Temple and Schur bounds for Mn₅ as an edge-capped square

Sites 1, 3 are Mn³⁺ (s = 2); site 2 is Mn²⁺ (s = 5/2); sites 4, 5 are Mn⁴⁺ (s = 3/2). H = Σ J Sᵢ·Sⱼ over 6 bonds (model values, cm⁻¹):
J = 20 on 1–4, 3–4
J = −10 on 1–5
J = 8 on 2–5
J = 4 on 1–2, 2–3
Bound E(S), the lowest energy of total spin S, and find the ground state's spin.

Bounds are rounded outwards (lower ones down, upper ones up), and the squared elements w and the terms of Schur's sum are rounded up. Errors and differences come from the printed numbers.

With S(…) summing spins, H is H₀ = 20 S(1,3)·S₄ + 4 S(1,3,4,5)·S₂ plus V = −10 S₁·S₅ − 4 S₂·S₄ + 4 S₂·S₅. If S(1,3), S(1,3,4) and S(1,3,4,5) have spins a, b and c, H₀ has Kambe's levels ε = −10 a(a+1) + 10 b(b+1) − 2 c(c+1) + 2 S(S+1) − 55. Piece by piece,
  −10 S₁·S₅ ≥ −10×2×(3/2) = −30
  −4 S₂·S₄ ≥ −4×(5/2)×(3/2) = −15
  4 S₂·S₅ ≥ −4×(3/2)×(5/2 + 1) = −21
So V ≥ −30 − 15 − 21 = −66.

By Weyl, a sector's nth level is at least its nth ε − 66; ρ is this bound for n = 2. Its first Kambe state has ⟨H⟩ = η ≥ E, where each bond of V adds J × projection factors × the dot product of the groups it joins. V's squared elements w to other states follow from 6j symbols, and only nonzero ones are listed. Temple gives E ≥ η − Σw/(ρ − η) if η < ρ. The Schur complement gives E ≥ L if L < ρ and Σ w/(ε − 66 − L) ≤ η − L.

S = 3/2, 46 multiplets: (a, b, c) = (4, 5/2, 4) at ε = −200, (4, 5/2, 3) at −184, (4, 5/2, 2) at −172, (4, 5/2, 1) at −164, …
  η = −200 − 10×(5/7)×(15/4) − 4×(−15/56)×(−25/2) + 4×(3/8)×(−25/2) = −3625/14, between −258.929 and −258.928, and ρ = −250.
  To (4, 5/2, 3) at −184: w = (−3×4 + 7×4)²×2025/87808 < 5.904
  To (4, 7/2, 4) at −130: w = (−4×10 − 5×4)²×675/12544 < 193.8
  To (3, 5/2, 4) at −120: w = 10²×1215/5488 < 22.14
  To (4, 7/2, 3) at −114: w = 4²×675/87808 < 0.123
  To (3, 7/2, 4) at −50: w = 10²×45/5488 < 0.82
  Temple: E ≥ −258.929 − 222.787/8.928 ≥ −283.89, worse than Weyl's −266.
  Schur: L = −262.61 works, as 5.904/12.61 + 193.8/66.61 + 22.14/76.61 + 0.123/82.61 + 0.82/146.61 ≤ 0.469 + 2.91 + 0.289 + 0.002 + 0.006 = 3.676 ≤ 3.681.

S = 5/2, 56 multiplets: (a, b, c) = (4, 5/2, 4) at ε = −190, (4, 5/2, 3) at −174, (4, 5/2, 2) at −162, (4, 5/2, 1) at −154, …
  η = −190 − 10×(5/7)×(15/4) − 4×(−15/56)×(−10) + 4×(3/8)×(−10) = −242.5, and ρ = −240.
  To (4, 5/2, 3) at −174: w = (−3×4 + 7×4)²×75/1372 < 14
  To (4, 7/2, 5) at −140: w = 4²×275/112 < 39.29
  To (4, 7/2, 4) at −120: w = (−10 − 4)²×675/784 = 168.75
  To (3, 5/2, 4) at −110: w = 10²×1215/5488 < 22.14
  To (4, 7/2, 3) at −104: w = 4²×25/1372 < 0.2916
  To (3, 7/2, 4) at −40: w = 10²×45/5488 < 0.82
  Temple: E ≥ −242.5 − 245.2916/2.5 ≥ −340.62, worse than Weyl's −256.
  Schur: L = −248.18 works, as 14/8.18 + 39.29/42.18 + 168.75/62.18 + 22.14/72.18 + 0.2916/78.18 + 0.82/142.18 ≤ 1.712 + 0.932 + 2.714 + 0.307 + 0.004 + 0.006 = 5.675 ≤ 5.68.

S = 1/2, 26 multiplets: (a, b, c) = (4, 5/2, 3) at ε = −190, (4, 5/2, 2) at −178, (3, 3/2, 3) at −160, (3, 3/2, 2) at −148, …
  η = −190 − 10×(5/7)×(−1/4) − 4×(−17/56)×(−10) + 4×(7/24)×(−10) = −8905/42, between −212.024 and −212.023, and ρ = −244.
  To (4, 5/2, 2) at −178: w = (−3×4 + 7×4)²×8/441 < 4.644
  To (3, 3/2, 3) at −160: w = 10²×72/35 < 205.8
  To (4, 7/2, 3) at −120: w = (−3×10 − 5×4)²×75/784 < 239.2
  To (3, 5/2, 3) at −110: w = 10²×27/27440 < 0.0984
  To (4, 7/2, 2) at −108: w = 4²×5/784 < 0.1021
  To (3, 7/2, 3) at −40: w = 10²×45/5488 < 0.82
  Temple fails, as η ≥ ρ.
  Schur: L = −244.28 works, as 4.644/0.28 + 205.8/18.28 + 239.2/58.28 + 0.0984/68.28 + 0.1021/70.28 + 0.82/138.28 ≤ 16.586 + 11.259 + 4.105 + 0.002 + 0.002 + 0.006 = 31.96 ≤ 32.256.

Diagonalization certifies −260.843 ≤ E(3/2) ≤ −260.842. Errors from that upper end, relative to η − E ≈ −258.928 + 260.842 = 1.914, with Schur and Ritz keeping the lowest Kambe states exactly:
  Weyl: ≥ −266 (269%)
  Temple: ≥ −283.89 (1204%)
  1 state: ≥ −262.61 (92%), ≤ −258.928 (100%)
  2 states: ≥ −262.38 (80%), ≤ −259.03 (95%)
  3 states: ≥ −262.38 (80%), ≤ −259.03 (95%)
  5 states: ≥ −262.37 (80%), ≤ −259.04 (94%)
  9 states: ≥ −260.863 (1.1%), ≤ −260.815 (1.4%)
  16 states: ≥ −260.855 (0.68%), ≤ −260.823 (0.99%)
Second-order perturbation theory, −258.928 − 5.904/16 − 193.8/70 − 22.14/80 − 0.123/86 − 0.82/150 ≈ −262.35, is too low by 79% of η − E.

For other spins Weyl gives E(7/2) ≥ −242 from (4, 5/2, 4), E(9/2) ≥ −224 from (4, 5/2, 4), E(11/2) ≥ −202 from (4, 5/2, 4), and no less for the rest. So S = 3/2 is lowest, by between −248.18 + 260.842 = 12.662 and −242.5 + 260.843 = 18.343 cm⁻¹.